Ground-state bootstrap of a chain of double wells

On the whole of ℝ⁴, with ħ = 1, H = p_x² + 0.5p_y² + 0.5p_z² + 0.5p_w² + V and
  V = −2(x² + y² + z² + w²) + (x⁴ + y⁴ + z⁴ + w⁴) + [(y² − z²)² + (z² − w²)²] + 0.5(x² − y²)².
Bound the ground energy E₀ on both sides.

Bounds, including derived ones, are rounded outwards (lower ones down, upper ones up). Widths and growth factors come from the printed numbers.

Expanded, V = 1.5x⁴ − x²y² + 2.5y⁴ − 2y²z² + 3z⁴ − 2z²w² + 2w⁴ − 2x² − 2y² − 2z² − 2w². The ground state is invariant under w → −w, z → −z, y → −y and x → −x. The partial derivatives of V are
  V_x = 6x³ − 2xy² − 4x
  V_y = −2x²y + 10y³ − 4yz² − 4y
  V_z = −4y²z + 12z³ − 4zw² − 4z
  V_w = −4z²w + 8w³ − 4w
Stationarity, ⟨[H, O]⟩ = 0, gives
  O = xp_x: ⟨p_x²⟩ = 3⟨x⁴⟩ − ⟨x²y²⟩ − 2⟨x²⟩
  O = yp_y: ⟨p_y²⟩ = −2⟨x²y²⟩ + 10⟨y⁴⟩ − 4⟨y²z²⟩ − 4⟨y²⟩
  O = zp_z: ⟨p_z²⟩ = −4⟨y²z²⟩ + 12⟨z⁴⟩ − 4⟨z²w²⟩ − 4⟨z²⟩
  O = wp_w: ⟨p_w²⟩ = −4⟨z²w²⟩ + 8⟨w⁴⟩ − 4⟨w²⟩
So E₀ = ⟨ε⟩, with ε = 4.5x⁴ − 3x²y² + 7.5y⁴ − 6y²z² + 9z⁴ − 6z²w² + 6w⁴ − 4x² − 4y² − 4z² − 4w².

Every state has ⟨O†O⟩ ≥ 0, and the ground state also has ⟨O†[H, O]⟩ ≥ 0, as O cannot lower its energy. For O = ∂_x + W, with a polynomial W, these are ⟨P⟩ ≥ 0 and ⟨N⟩ ≥ 0, where
  P = 0.5xV_x + W² − W_x, N = ½V_xx − 2WV_x + W_x² + 0.5W_y² + 0.5W_z² + 0.5W_w², and likewise in the other variables, with their own ⟨p²⟩ from above as the first term of P.

From below:
  O = ∂_x + 0.5x: P₁ = 3x⁴ − x²y² − 1.75x² − 0.5
  O = ∂_y + 0.5y: P₂ = −2x²y² + 10y⁴ − 4y²z² − 3.75y² − 0.5
  O = ∂_z + 0.5z: P₃ = −4y²z² + 12z⁴ − 4z²w² − 3.75z² − 0.5
  O = ∂_w + 0.5w: P₄ = −4z²w² + 8w⁴ − 3.75w² − 0.5
  ε − P₁ − 0.5P₂ − 0.5P₃ − 0.5P₄ = 1.5x⁴ − x²y² + 2.5y⁴ − 2y²z² + 3z⁴ − 2z²w² + 2w⁴ − 2.25x² − 2.125y² − 2.125z² − 2.125w² + 1.25
This equals −3.6 + vᵀGv, where the positive pivots of G's Gaussian elimination show that it is a sum of squares:
  v = (w², z², y², x², 1), G = [2, −1, 0, 0, −1.0625; −1, 3, −1, 0, −1.0625; 0, −1, 2.5, −0.5, −1.0625; 0, 0, −0.5, 1.5, −1.125; −1.0625, −1.0625, −1.0625, −1.125, 4.85], pivots ≈ 2.0, 2.5, 2.1, 1.4, 0.20
Hence E₀ ≥ −3.6.

From above:
  O = ∂_x + 3x: N₅ = −36x⁴ + 12x²y² + 33x² − y² + 7
  O = ∂_y + 4.4y: N₆ = 17.6x²y² − 88y⁴ + 35.2y²z² − x² + 50.2y² − 2z² + 7.68
  O = ∂_z + 5z: N₇ = 40y²z² − 120z⁴ + 40z²w² − 2y² + 58z² − 2w² + 10.5
  O = ∂_w + 3.9w: N₈ = 31.2z²w² − 62.4w⁴ − 2z² + 43.2w² + 5.605
  −ε − 0.126N₅ − 0.0856N₆ − 0.0752N₇ − 0.0965N₈ = 0.036x⁴ − 0.01856x²y² + 0.0328y⁴ − 0.02112y²z² + 0.024z⁴ − 0.0188z²w² + 0.0216w⁴ − 0.0724x² − 0.02072y² + 0.0026z² − 0.0184w² − 2.8698905
This equals −3 + vᵀGv:
  v = (w², z², y², x², 1), G = [0.0216, −0.0094, 0, 0, −0.0092; −0.0094, 0.024, −0.01056, 0, 0.0013; 0, −0.01056, 0.0328, −0.00928, −0.01036; 0, 0, −0.00928, 0.036, −0.0362; −0.0092, 0.0013, −0.01036, −0.0362, 0.1301095], pivots ≈ 0.022, 0.020, 0.027, 0.033, 0.071
Hence E₀ ≤ 3.

Give weight 1 to x, y, z and w and weight 2 to each momentum. Both conditions, for all O up to a total weight, and stationarity, for products of two such O, form a semidefinite program in the moments. Its least and greatest ⟨H⟩ bound E₀, and its duals are checked exactly. The width between the bounds is relative to the zero-point energy, E₀ − min V ≈ 5.07.

constraints | free moments | lower | upper | width | seconds
⟨V⟩ with position moments only | 14 | −4.0001 | none | — | 0.06
weight 2, without ⟨O†[H, O]⟩ ≥ 0 | 14 | −3.40 | none | — | 0.08
weight 2 (19 operators) | 14 | −3.40 | 2.91 | 1.2 | 0.1
weight 3 (55 operators) | 40 | 0.93 | 2.36 | 0.28 | 0.4
weight 4 (140 operators) | 93 | 1.0619 | 1.34 | 0.055 | 2
weight 5 (316 operators) | 205 | 1.06663 | 1.0726 | 0.0012 | 31

Trial states give E₀ ≤ 1.111 (Hartree product) and E₀ ≤ 1.06686 (26 oscillator states a variable). The bootstrap's upper bound passes the first at weight 5.

With constraints left out at weight 4, each bound's distance from the opposite end of the best interval, [1.06663, 1.06686], grows by the factor in brackets:

restriction | lower | upper
momenta appear in no product | 0.89 (×36) | 2.91 (×6.7)
no O above weight 2 mixes three variables | 1.0618 (×1.0) | 1.35 (×1.0)
⟨O†O⟩ only to weight 3 | 0.94 (×26) | 2.12 (×3.9)
no O of weight 4 acts on x | 1.030 (×7.4) | 1.73 (×2.4)
no O of weight 4 acts on w | 1.023 (×8.8) | 1.70 (×2.3)

The same constraints bound other means. The further columns are uncertified.

mean of | certified at weight 4 | a loose optimum at weight 2, without ⟨O†[H, O]⟩ ≥ 0 | Hartree product state
x² | [0.483, 0.513] | 1.091 | 0.50
y² | [0.363, 0.428] | 1.06 | 0.38
z² | [0.340, 0.408] | 1.06 | 0.35
w² | [0.387, 0.449] | 1.06 | 0.40
x²y² | [0.186, 0.239] | 1.16 | 0.19
z²w² | [0.147, 0.217] | 1.12 | 0.14
y²w² | [0.140, 0.205] | 1.13 | 0.15
x⁴ | [0.577, 0.622] | 1.191 | 0.59
p_x² | [0.573, 0.610] | 0.23 | 0.58

The loose optimum has ⟨x⁴⟩/⟨x²⟩² = 1.00, as if |x| took a single value, while the true ratio is in [2.19, 2.67]. The covariance of x² and y² is in [−0.034, 0.064], which leaves its sign open. The variance of x is at least 0.483, so the dipole sum rule makes its polarizability at least 2 × 0.483² ≥ 0.466.